Six quantum particles joined as a network of 8 bonds: bounds from springs

Six distinguishable particles of mass 1 move in the three-dimensional continuum at zero total momentum. They are bonded along 12, 16, 23, 34, 35, 36, 45, 56, and H = Σpᵢ²/2mᵢ + Σ_bonds v(r), with ħ = 1. Bound the ground-state energy E for v = √r and v = r⁴.

Bounds are rounded outwards (lower ones down, upper ones up), and the constants in their formulas in the safe direction. Percentages come from the printed numbers.

If the kinetic energy is at least Σap², with each p conjugate to its bond, then E is at least the sum of the lowest levels e(a) of ap² + v. The naive split divides each particle's 1/2m equally among its bonds. Any springs kr²/2 on the bonds give a split that wastes nothing: if their ground state has ⟨r²⟩ = (3/2)D on a bond, then a = kD²/2 and p = Σₗ⟨rₗ·r⟩pₗ/⟨r²⟩ (optimized Hall–Post). In the tables D, a and e are rounded down in turn, and sums count each bond of a row. For k = 1 the normal modes' z = ω² solve (z − 3)(z⁴ − 13z³ + 58z² − 102z + 58) = 0, and are 1.11, 2.30, 3, 4.32, 5.28, so Σω = ΣD ≈ 8.68.
bonds | naive a | D | a
12 | 1/4 + 1/4 = 1/2 | 1.19276 | 0.71133
16 | 1/4 + 1/6 = 5/12 | 1.15934 | 0.67203
23 | 1/4 + 1/8 = 3/8 | 1.13545 | 0.64462
34 | 1/8 + 1/4 = 3/8 | 1.07566 | 0.57852
35 | 1/8 + 1/6 = 7/24 | 0.96755 | 0.46807
36 | 1/8 + 1/6 = 7/24 | 0.99290 | 0.49292
45 | 1/4 + 1/6 = 5/12 | 1.10048 | 0.60552
56 | 1/6 + 1/6 = 1/3 | 1.05123 | 0.55254

For v = √r, scaling gives e(a) ≥ 1.83339 a^(1/5). The best springs obey k ∝ 1/D^(3/4), solved by iteration (0.05 s) and rounded.
bond | naive e | e at k = 1 | tuned k | D | a | e
12 | 1.596 | 1.71265 | 0.81 | 1.31448 | 0.69978 | 1.70705
16 | 1.538 | 1.69329 | 0.83 | 1.26270 | 0.66168 | 1.68804
23 | 1.506 | 1.67925 | 0.85 | 1.22656 | 0.63939 | 1.67651
34 | 1.506 | 1.64330 | 0.91 | 1.12446 | 0.57530 | 1.64147
35 | 1.432 | 1.57513 | 1 | 0.98986 | 0.48991 | 1.58956
36 | 1.432 | 1.59151 | 0.97 | 1.02527 | 0.50982 | 1.60227
45 | 1.538 | 1.65836 | 0.89 | 1.15437 | 0.59299 | 1.65144
56 | 1.471 | 1.62827 | 0.93 | 1.08715 | 0.54958 | 1.62652
Summing over bonds gives E ≥ 12.019 (naive), 13.18176 (k = 1) and 13.18286 (tuned k). Parabolas α + 0.206 kr²/2 that touch v lie above it, so envelope theory gives Σα + (3/2)Σω ≤ 8.365 + 12.303 × √0.206, and E ≤ 13.949. A Gaussian with variances sD has ⟨H⟩ ≤ 3.0756/s + 10.205 s^(1/4), so E ≤ 13.243 at s = 1.16. Write it as exp(−ρ²/4s). Any function of this hyperradius ρ sees at most −0.82016∇² + 5.2515 √ρ in 15 dimensions, the operator that reproduces those terms, so E ≤ 13.228. A sum of 50 Gaussians reaches 13.205 (14 s).
Thus 13.18286 ≤ E ≤ 13.205. Relative to the best upper bound, the three splits fall short by 9.0%, 0.18% and 0.17%, and the envelope misses by 5.6%. Tuning the springs closes 5% of the gap left at k = 1.

For v = r⁴, scaling gives e(a) ≥ 3.79967 a^(2/3). The best springs obey k ∝ D, solved by iteration (0.04 s) and rounded.
bond | naive e | e at k = 1 | tuned k | D | a | e
12 | 2.393 | 3.02779 | 1 | 1.19967 | 0.71960 | 3.05121
16 | 2.119 | 2.91522 | 0.98 | 1.17702 | 0.67883 | 2.93485
23 | 1.975 | 2.83540 | 0.97 | 1.15756 | 0.64987 | 2.85077
34 | 1.975 | 2.63810 | 0.93 | 1.11884 | 0.58208 | 2.64891
35 | 1.671 | 2.29062 | 0.85 | 1.02591 | 0.44730 | 2.22234
36 | 1.671 | 2.37099 | 0.87 | 1.04681 | 0.47667 | 2.31859
45 | 2.119 | 2.71955 | 0.95 | 1.13984 | 0.61713 | 2.75420
56 | 1.826 | 2.55851 | 0.92 | 1.10223 | 0.55885 | 2.57795
Summing over bonds gives E ≥ 15.749 (naive), 21.35618 (k = 1) and 21.35882 (tuned k). Parabolas α + 3.73 kr²/2 that touch v lie below it, so envelope theory gives Σα + (3/2)Σω ≥ −6.083 + 12.594 × √3.73, and E ≥ 18.240. A Gaussian with variances sD has ⟨H⟩ ≤ 3.1486/s + 151.19 s², so E ≤ 21.629 at s = 0.218. Functions of its hyperradius see at most −0.83963∇² + 0.59291 ρ⁴ in 15 dimensions, so E ≤ 21.545. A sum of 50 Gaussians reaches 21.438 (3.0 s).
Thus 21.35882 ≤ E ≤ 21.438. Relative to the best upper bound, the three splits fall short by 27%, 0.38% and 0.37%, and the envelope misses by 15%. Tuning the springs closes 3% of the gap left at k = 1.